A particle in a convex quadrilateral

The vertices are A(0, 0), B(1, 0), C(2, 2) and D(0, 1). Bound the lowest eigenvalue λ of the continuum −∇² with hard walls.

Bounds are rounded outwards (lower ones down, upper ones up), and mean energies are rounded up. Gaps and errors come from the printed bounds.

Each side has a linear function d that vanishes on it, and a point's distance from it is d/|∇d|.

side | function | length | value at (1/2, 1/2) | length/distance
AB | d₁ = y | 1 | 1/2 | 2
BC | d₂ = y + 2 − 2x | √5 | 3/2 | 10/3
CD | d₃ = x + 2 − 2y | √5 | 3/2 | 10/3
DA | d₄ = x | 1 | 1/2 | 2

The area is S = 2, the perimeter P = 6.4721, and the last column adds up to Q = 10.667. As 3d₁ + d₂ + 2d₃ = 6, the inradius is R ≤ 6/(3 + √5 + 2√5) ≤ 0.6181. With j = 2.4048255… the first zero of J₀, the classical inequalities for convex regions give:

name | inequality | bound
Hersch | λ ≥ (π/2R)² | 6.458
Makai | λ ≥ (πP/4S)² | 6.459
Faber–Krahn | λ ≥ πj²/S | 9.084
Pólya–Szegő | λ ≤ j²Q/2S | 15.43
Pólya | λ ≤ (πP/2S)² | 25.84

Next, |∇ψ|² = (∂yψ)² + (∂xψ)². The longest chords in these directions are (3/2)×(0, 1) (between B and (1, 3/2)) and (3/2)×(1, 0) (between D and (3/2, 1)). On a chord t×v, the squared derivative along v costs at least π²/t², so λ ≥ π²(4/9 + 4/9) ≥ 8.772.

Barta's bound is the infimum of −∇²φ/φ for a positive φ. With φ = d₁^0.5 d₂^0.8 d₃^0.8 d₄^0.5 that ratio is

0.25/d₁² + 0.8/d₂² + 0.8/d₃² + 0.25/d₄² − 0.8/(d₁d₂) + 1.6/(d₁d₃) + 5.12/(d₂d₃) + 1.6/(d₂d₄) − 0.8/(d₃d₄).

Exact Bernstein coefficients on 10 triangles show it to be at least 6.67. At (0.6, 0.6), where d = (0.6, 1.4, 1.4, 0.6), it is 6.722. This bound is below Faber–Krahn's.

Crouzeix–Raviart elements prove λ₂ ≥ 22.7, so Temple's bound is mean − variance/(22.7 − mean). The trial states are d₁d₂d₃d₄ times a polynomial. The mean energy and variance below belong to the polynomial that is best for Temple, and Rayleigh's upper bound has its own.

degree | terms | mean | variance | Temple | Rayleigh | gap/Rayleigh | time
0 | 1 | 15.83 | 225 | no bound | 15.83 | – | 5 ms
1 | 3 | 12.107 | 17.13 | 10.48 | 11.93 | 12% | 5 ms
2 | 6 | 11.92 | 10.9 | 10.90 | 11.87 | 8.2% | 7 ms
4 | 15 | 12.295 | 8.481 | 11.47 | 11.74 | 2.3% | 10 ms
6 | 28 | 12.871 | 12.5 | 11.59 | 11.73 | 1.2% | 20 ms
8 | 45 | 12.4654 | 8.50 | 11.634 | 11.72607 | 0.79% | 30 ms

Lehmann–Goerisch with 461 quintic finite-element functions gives 11.72556 ≤ λ ≤ 11.72557. Measured from the latter, Temple's error at degree 8 is about 180 times Rayleigh's. At D, with 116.6°, ψ grows as r^1.54, but these polynomials as r².